Zero-range trimers of two identical ¹⁶⁸Er bosons and one ⁸⁷Sr atom

Two identical ¹⁶⁸Er bosons and one ⁸⁷Sr atom are at rest in the continuum, with orbital angular momentum L = 0. Units are such that ħ²/2m = 29/56 and 1. The ¹⁶⁸Er–⁸⁷Sr pairs alone have zero-range s-wave forces, which act only while the third particle's wave number q is below Λ = 1. The scattering length is a = −20, −100, −3000, ∞, 5000, 300 or 20. Enclose the trimers' energies E = −B.

Bounds and ranges are rounded outwards (lower ends down, upper ends up), with λ rounded up. Percentage excesses and successive ratios come from the printed bounds.

Counting levels. Below the dimer threshold, the number of levels under −B equals the number of eigenvalues above 1 of the Skorniakov–Ter-Martirosian kernel K(q, q′) on 0 < q < Λ (Birman–Schwinger). With k = ħ²/2m, a pair ij and its spectator l have kinetic energy κp² + νq², where κ = kᵢ + kⱼ and ν = kₗ + kᵢkⱼ/κ, and d(q) is the pair's inverse scattering amplitude. Passing a particle k from a pair κ to a pair κ′ contributes w/(π sin φ) times the Legendre function Q₀(z) = artanh(1/z), where sin φ = k/√(κκ′) and w counts the exchanges:
¹⁶⁸Er–⁸⁷Sr has κ = 85/56 and ν ≈ 0.8590, so d(q) = √(0.5660q² + (56/85)B) − 1/a;
w = 1 and sin φ ≈ 0.6588 give K ≈ 0.4831 Q₀[((85/56)q² + (85/56)q′² + B)/(2qq′)]/√(d(q) d(q′)).
These decimals are rounded, and everything is calculated from the unrounded κ, ν and sin φ.

Scale invariance. At B = 1/a = 0 and without the cut-off, K multiplies q^(is − 1/2) by 2w sinh(φs)/[s sin 2φ cosh(πs/2)]. At s = 0 and φ ≈ 0.71925 this becomes 2wφ/sin 2φ, which is at most λ = 1.452. It falls to 1 at s₀ ∈ [0.61183, 0.61184], so when every a is infinite there is an Efimov tower, with energy ratios tending to exp(2π/s₀) ≈ 2.88×10⁴. Since Q₀ is positive and falls as B grows, Schur's test rules out levels below −B if d(q) ≥ λq√(ν/κ) for all q < Λ. Take a = ∞. The worst q is Λ, so B ≤ κ(λΛ√(ν/κ) + 1/a)² − νΛ² ≤ 0.953.

Sharper tests. A trace of K² or K⁴ below 1 also excludes levels. For two-sided bounds, K is interpolated at n Gauss points on each of about 9 panels (more at shallower depths). Analyticity bounds the error in the Hilbert–Schmidt norm by a δ ∝ 3⁻ⁿ, and no eigenvalue moves by more. For the lowest level:
test | B ≥ | B ≤ | its excess over the best lower bound | time
Schur's test | – | 0.953 | 1.3×10⁵% | <0.01 s
tr K² < 1 | – | 0.00223 | 193% | 0.04 s
tr K⁴ < 1 | – | 0.000878 | 15% | 0.06 s
n = 7, δ ≈ 0.16 | – | 0.00940 | 1136% | 0.08 s
n = 10, δ ≈ 0.0061 | 0.00067 | 0.00086 | 13% | 0.07 s
n = 14, δ ≈ 7.5×10⁻⁵ | 0.0007596 | 0.0007619 | 0.15% | 0.1 s
n = 19, δ ≈ 3.1×10⁻⁷ | 0.000760741 | 0.000760758 | 0.0022% | 0.2 s
At that level K's largest eigenvalues in size are about 1.000, 0.447, 0.185, 0.078 and 0.034; all but the 1 are slack in the traces. As the depth below threshold shrinks, the three highest eigenvalues rise (uncertified; the trace runs over all, unrounded):
depth | first | second | third | tr K²
0.08 | 0.5054 | 0.0868 | 0.0163 | 0.2632
0.008 | 0.8036 | 0.2551 | 0.0794 | 0.7179
0.0008 | 0.9967 | 0.4429 | 0.1823 | 1.230
8×10⁻⁵ | 1.120 | 0.6127 | 0.3029 | 1.751
8×10⁻⁶ | 1.201 | 0.7548 | 0.4254 | 2.274
8×10⁻⁸ | 1.296 | 0.9623 | 0.6457 | 3.319
8×10⁻¹⁰ | 1.346 | 1.096 | 0.8194 | 4.364

The spectrum, with n = 19 (14 for the last column) and up to five levels. Depths are measured from the threshold.
a | threshold B | depths of the levels | any other is shallower than
−20 | 0 | none found | 9×10⁻¹²
−100 | 0 | none found | 9×10⁻¹²
−3000 | 0 | [0.0007224, 0.0007225] | 9×10⁻¹²
∞ | 0 | [0.00076074, 0.00076076]; [2.6367×10⁻⁸, 2.6370×10⁻⁸] | 9×10⁻¹²
5000 | 6.071×10⁻⁸ | [0.0007839, 0.0007840]; [1.966×10⁻⁷, 1.967×10⁻⁷] | 9×10⁻¹²
300 | 1.687×10⁻⁵ | [0.001160, 0.001161]; [2.844×10⁻⁶, 2.845×10⁻⁶] | 2×10⁻⁹
20 | 0.003795 | [0.008095, 0.008096] | 4×10⁻⁷
At a = ∞ successive ratios lie in [28848, 28853], against the limit of about 2.88×10⁴. At a = −3000 the trimer is Borromean, as no pair binds.